Closed-walk bounds for the Γ-matrix Kitaev model on a 1/4-depleted simple cubic lattice, K = (3, 1, 1, 2)

Spins 3/2, each with five anticommuting Hermitian matrices Γ that square to 1, sit on an infinite simple cubic lattice with 1/4 of its sites removed. Its 3D cell has six sites (A1, A2, B1, B2, C1, C2), and C2(−1,0,1) is C2 shifted by (−1,0,1) cells. Each cell's 13 bonds form four symmetry classes:
class 1, K₁ = 3: B1–C1, B1–C2(−1,0,1), B2–C1(−1,−1,0), B2–C2 (making chains)
class 2, K₂ = 1: A1–A2 (making dimers)
class 3, K₃ = 1: A1–B1(0,0,−1), A1–B2(0,1,0), A2–B1, A2–B2 (making chains)
class 4, K₄ = 2: A1–C1, A1–C2, A2–C1(−1,0,0), A2–C2(−1,0,0) (making squares)
A site uses a different Γ for each of its bonds in H = Σ K ΓᵢΓⱼ. Bound the ground-state energy per site, e, without assuming a flux sector.

Bounds are rounded outwards (lower ones down, upper ones up). Gaps come from the printed bounds.

Kitaev's mapping turns H into free Majorana fermions with conserved bond signs uᵢⱼ = −uⱼᵢ = ±1. For the best signs, e = −⟨|ε|⟩/2, averaged over the eigenvalues ε of Mᵢⱼ = iKuᵢⱼ. Row sums show |ε| ≤ 10. The moments μₙ = ⟨εⁿ⟩ count closed walks, and odd loops cancel against their reverses. Let w₁, w₂ be the mean product of iu around these loops, from −1 (π flux) to 1:
w₁: A1–A2–B1–C1, four squares a cell
w₂: A1–C1–A2(1,0,0)–C2, one square a cell
With ΣK² = 11 at A1, 20 at B1 and 26 at C1,
  μ₂ = 19
  μ₄ = 667 + 32w₁ + (64/3)w₂
  μ₆ = 26935 + 2544w₁ + 1856w₂ + 912v
where −1 ≤ v ≤ 1 averages the 14 further loops a cell that 6 steps can trace.

Cauchy–Schwarz gives e ≥ −√μ₂/2 ≥ −2.1795. An even polynomial that touches t = |ε| from above at 3 and 6 uses more:
  32076 + 6075t² − 108t⁴ + t⁶ − 26244t = (t − 3)²(t − 6)²(99 + 18t + t²) ≥ 0.
Averaging gives 26244⟨|ε|⟩ ≤ 102400 − 912w₁ − 448w₂ + 912v, which is at most 104672, at w₁ = −1, w₂ = −1 and v = 1. So e ≥ −13084/6561 > −1.9943.

For a trial sector, take u = 1 along each bond as listed, but −1 on A1–B1(0,0,−1), A2–C1(−1,0,0), A1(0,0,1)–B2(0,1,1) and A2(0,0,1)–C2(−1,0,1), repeated by (1,1,−1), (1,0,0) and (0,1,1). Then w₁ = −1 and w₂ = −1, and this sector has μ₄ = 1841/3 and μ₆ = 23159. Hölder's inequality gives e ≤ −√(μ₂³/μ₄)/2 ≤ −1.6716, and polynomials under |ε| of degree 8 and 32 give −1.8254 and −1.9202. An uncertified band sum is −1.9269.

Any even polynomial above |ε| on [0, 10] bounds e from below once every loop is given its worst flux. A linear program picks one of each degree, and Sturm's theorem checks it. The last two columns describe the uncertified optimum, and like the gap they use the loop relations.
degree | loop types | e ≥ | with loop relations | relative gap to −1.9202 | touches at t | w₁, w₂
2 | 0 | −2.1795 | −2.1795 | 14% | 4.4 | –
4 | 2 | −2.1041 | −2.1041 | 9.6% | 4.0, 10.0 | −1, −1
6 | 8 | −1.9893 | −1.9829 | 3.3% | 2.5, 6.3 | −1, −1
8 | 25 | −1.9828 | −1.9738 | 2.8% | 2.4, 6.1, 10.0 | −1, −1
10 | 128 | −1.9733 | −1.9493 | 1.5% | 1.8, 4.9, 6.7 | −1, −1
The 3378 loop relations at degree 10 are among the linear inequalities that follow when two loops' signs fix that of a third.

The best lower bound is the table's entry for degree 10 with loop relations, from a separate polynomial that isn't printed. So −1.9493 ≤ e ≤ −1.9202. At degree 10 with the loop relations, w₁ ≥ −0.2 would force e ≥ −1.9199, so over 60% of those squares have π flux. The 0.0291 between the bounds is too wide for this energy argument to fix the sign of w₂.